Is Seidl's plan optimal for four particles with a Gaussian repulsion?

On a continuous line, the unit cells from x = 0 to 12 have constant densities ρ = A 0.1, B 0.3, C 0.4, D 0.5, E 0.5, F 0.3, G 0.2, H 0.1, J 0.2, K 0.4, L 0.5, M 0.5. Pairs at distance d repel with w = exp(−d²/4). V is the least mean repulsion of any plan, a joint distribution of the 4 positions with density ρ.

Bounds on V are rounded outwards (lower ones down, upper ones up), and percentages come from the printed numbers. Numbers after “at least” are rounded down, and those after “within” up, as is the constant κ.

With ∫xρ = 25.7 and ∫x²ρ ≈ 214.73, the mean d² of a pair is at most (2/3)(214.73 − 660.49/4) ≈ 33.1, which would need a fixed centre of mass. As w is falling and convex in d², V ≥ 0.0015.

The running totals of ρ are 0.1, 0.4, 0.8, 1.3, 1.8, 2.1, 2.3, 2.4, 2.6, 3, 3.5, 4. Seidl's plan puts particles where they reach t, t + 1, t + 2 and t + 3, for t uniform in (0, 1), moving linearly through
t | positions | repulsion, at the unrounded positions
0 | 0, 3.4, 5.67, 10 | 0.342
0.1 | 1, 3.6, 6, 10.2 | 0.436
0.3 | 1.67, 4, 7, 10.6 | 0.402
0.4 | 2, 4.2, 8, 10.8 | 0.466
0.5 | 2.25, 4.4, 8.5, 11 | 0.540
0.6 | 2.5, 4.6, 9, 11.2 | 0.638
0.8 | 3, 5, 9.5, 11.6 | 0.706
1 | 3.4, 5.67, 10, 12 | 0.654
Integrating over t gives V ≤ 0.5403. The plan would be optimal if w were convex in d, but w is concave below d ≈ 1.41. The tangent at d = 2.25 stays under w down to 0, and using it on that stretch makes w convex and gives V ≥ 0.5376. The two differ because neighbours come within 2.00.

A plan on cell centres becomes a continuous one, with the same distances, when all particles slide together across their cells. This one gives V ≤ 0.602:
probability | cells | d | repulsion, rounded
0.1 | ADFL | 3, 5, 10, 2, 7, 5 | 0.1054 + 0.0019 + 1×10⁻¹¹ + 0.3679 + 5×10⁻⁶ + 0.0019 ≈ 0.4771
0.2 | BDGL | 2, 5, 9, 3, 7, 4 | 0.3679 + 0.0019 + 2×10⁻⁹ + 0.1054 + 5×10⁻⁶ + 0.0183 ≈ 0.4935
0.1 | BEHL | 3, 6, 9, 3, 6, 3 | 0.1054 + 0.0001 + 2×10⁻⁹ + 0.1054 + 0.0001 + 0.1054 ≈ 0.3164
0.1 | CEJL | 2, 6, 8, 4, 6, 2 | 0.3679 + 0.0001 + 1×10⁻⁷ + 0.0183 + 0.0001 + 0.3679 ≈ 0.7543
0.1 | CEJM | 2, 6, 9, 4, 7, 3 | 0.3679 + 0.0001 + 2×10⁻⁹ + 0.0183 + 5×10⁻⁶ + 0.1054 ≈ 0.4917
0.2 | CEKM | 2, 7, 9, 5, 7, 2 | 0.3679 + 5×10⁻⁶ + 2×10⁻⁹ + 0.0019 + 5×10⁻⁶ + 0.3679 ≈ 0.7377
0.2 | DFKM | 2, 6, 8, 4, 6, 2 | 0.3679 + 0.0001 + 1×10⁻⁷ + 0.0183 + 0.0001 + 0.3679 ≈ 0.7543

For a lower bound, take any plan and round each coordinate up or down at random, independently and without bias, to a mesh of spacing h. That adds a variance of h²/6 on average, so if w″ ≤ κ the repulsion rises by at most κh²/6 for each pair, or κh² in all. Here w″ peaks at d² = 6, and κ = 0.224 suffices. Whatever the plan, each cell's weight goes equally to its ends, giving node occupations m. So for any potential u on the nodes, the rounded plan costs at least the mesh bound, Σmu + min(repulsion − Σu), minimized over all their configurations. For h = 1, with an optimal u rounded:
x = 0, 1, 2, 3, 4, 5, 6, 7, 8, 9, 10, 11, 12: m = 0.05, 0.2, 0.35, 0.45, 0.5, 0.4, 0.25, 0.15, 0.15, 0.3, 0.45, 0.5, 0.25; u = 0, 0.089, 0.353, 0.616, 0.791, 0.545, 0.299, 0.122, 0.12, 0.366, 0.612, 0.525, 0.262
Rounded down, Σmu is 1.8563 and the minimum is −1.2978, with particles at 0, 3, 6 and 10.

Finer meshes, with upper bounds from sliding plans across cells of side h (the best of which stands for V in gap/V), give
h | nodes | mesh bound | κh², rounded up | V ≥ | V ≤ | gap/V | time
1 | 13 | 0.558 | 0.224 | 0.334 | 0.602 | 50% | 0.02 s
1/2 | 25 | 0.546 | 0.056 | 0.490 | 0.556 | 12% | 0.05 s
1/4 | 49 | 0.5417 | 0.0140 | 0.5277 | 0.5445 | 3.1% | 0.2 s
1/8 | 97 | 0.5406 | 0.0035 | 0.5371 | 0.5413 | 0.78% | 3 s

The best of these bounds are 0.5376 ≤ V ≤ 0.5403, so Seidl's plan is within 0.51%, but not proved optimal. Changing the range in w = exp(−d²/s), and taking the better of the mesh h = 1/8 and the bounds from Seidl's plan:
s | V ≥ | V ≤ | Seidl's plan | which is
1 | 0.01447 | 0.01448 | 0.01448 | optimal, as the tangent at d = 1.13 leaves w unchanged at all its distances
9 | 1.26435 | 1.26673 | 1.26886 | too high by at least 0.16%
36 | 3.0488 | 3.0498 | 3.1178 | too high by at least 2.2%